Quantum free energy of scalar vibrations on the checkerboard lattice with two types of bond at T = 1/4

The infinite checkerboard lattice has sites A and B in each cell (r₁,r₂). With a bare letter meaning cell 0, the bonds of type 1 are the translates of A–B, A–B(1,0), A–B(0,−1) and A–B(1,−1); those of type 2 are the translates of A–A(1,0) and B–B(0,1). Each site has one displacement u, with mass 4 on A and 1 on B. Bonds have energy ½κ(u − u′)², with κ = 2 on type 1 and 1 on type 2. With ħ and Boltzmann's constant 1, bound W, the excess of the quantum over the classical free energy per mode.

Bounds are rounded outwards (lower ones down, upper ones up), and the gaps between them come from the printed numbers.

W is the mean of g = T ln(sinh y/y), y = 2√x, over the eigenvalues x = ω² of D, the matrix of force constants with each row divided by the mass of its site. As a sum of T ln(1 + x/ν²) over Matsubara frequencies ν, g(x) has derivatives of alternating sign. The absolute entries of D map the site weights (1, 4) to (11, 56), at most 14 times as much, so x ≤ 14.

Site A has four springs of 2 to mass 1 and two springs of 1 to mass 4, so Dᵢᵢ = 5/2 and (D²)ᵢᵢ = (5/2)² + 4×1 + 2×1/16 = 83/8.
Site B has four springs of 2 to mass 4 and two springs of 1 to mass 1, so Dᵢᵢ = 10 and (D²)ᵢᵢ = 10² + 4×1 + 2×1 = 106.

For k = 0, 1, …, the moments mₖ = ⟨xᵏ⟩ begin 1, 25/4, 931/16, 19385/32, 1669091/256, 36443275/512. The means of (14 − x)xᵏ begin 31/4, 469/16, 6683/32, 502029/256, 10291273/512, 434631249/2048.

A Gauss, Radau or Lobatto rule replaces the spectrum by a few weighted nodes with the same moments up to order K, fixing none, one or both ends of x's range as nodes. The others are the roots of a polynomial that is orthogonal under the weight which vanishes at those ends. The rule integrates a Hermite interpolant of g, whose remainder has one sign, so rules with a node at 0 give lower bounds and the others upper bounds.
K = 1: Lobatto gives (31/56) g(0) + (25/56) g(14), so W ≥ 0.533.
   Gauss gives g(25/4), so W ≤ 0.675.
K = 2: Radau gives (306/931) g(0) + (625/931) g(931/100), so W ≥ 0.604.
   Radau gives (961/1267) g(469/124) + (306/1267) g(14) ≈ 0.3485 + 0.2885, so W ≤ 0.637.
K = 3: Lobatto gives 0.2597 g(0) + 0.598404 g(6683/938) + 0.1419 g(14) ≈ 0 + 0.44437 + 0.16948, so W ≥ 0.6138.
   Gauss, from the roots of 1632x² − 20660x + 34163, gives 0.50911 g(1.9557) + 0.490894 g(10.7036) ≈ 0.136382 + 0.487419, so W ≤ 0.6239.
K = 4: Radau, from the roots of 1639824x² − 22529620x + 50810821, gives 0.1066 g(0) + 0.4327 g(2.844) + 0.46072 g(10.895) ≈ 0 + 0.1582 + 0.4631, so W ≥ 0.6213.
   Radau, from the roots of 622032x² − 7435396x + 11360329, gives 0.484380 g(1.79846) + 0.478489 g(10.1549) + 0.03713 g(14) ≈ 0.12081 + 0.45792 + 0.04435, so W ≤ 0.6231.
K = 5: Lobatto, from the roots of x² − 12.9534x + 25.3879, gives 0.07288 g(0) + 0.44154 g(2.4073) + 0.46644 g(10.546) + 0.01914 g(14) ≈ 0 + 0.14080 + 0.45836 + 0.02286, so W ≥ 0.62202.
   Gauss, from the roots of 1035072x³ − 19783536x² + 102491368x − 116443759, gives 0.431804 g(1.5761) + 0.159012 g(6.4215) + 0.409184 g(11.1157) ≈ 0.09613 + 0.10940 + 0.41712, so W ≤ 0.62265.

Gaps are relative to the last row's midpoint, W ≈ 0.622, and some odd K are skipped.
K | W ≥ | W ≤ | gap/W
6 | 0.62227 | 0.62250 | 0.037%
7 | 0.622304 | 0.622376 | 0.012%
8 | 0.622346 | 0.622368 | 0.0035%
10 | 0.6223572 | 0.6223604 | 0.00051%
12 | 0.62235805 | 0.62235840 | 5.6×10⁻⁵%
These rules and 20 exact moments took 0.05 s. The Wigner–Kirkwood series begins 25/24 − 931/720 + 3877/1134 − 1669091/151200 ≈ −7.871, with growing terms. Over a range of T, K = 8 gives:
T | W ≥ | W ≤
1 | 0.242998 | 0.242999
1/2 | 0.419603 | 0.419604
1/4 | 0.622346 | 0.622368
1/8 | 0.80059 | 0.80105
1/16 | 0.9313 | 0.9331

Doubling the mass of every A changes the moments to 1, 45/8, 3443/64, 143721/256, 24522723/4096, …, and K = 12 then gives 0.55433416 ≤ W′ ≤ 0.55433436. The reduced isotopic partition-function ratio r per A has ln r = 2(W − W′)/T, so 0.5441895 ≤ ln r ≤ 0.5441940, where Bigeleisen and Mayer's first-order formula gives 0.833.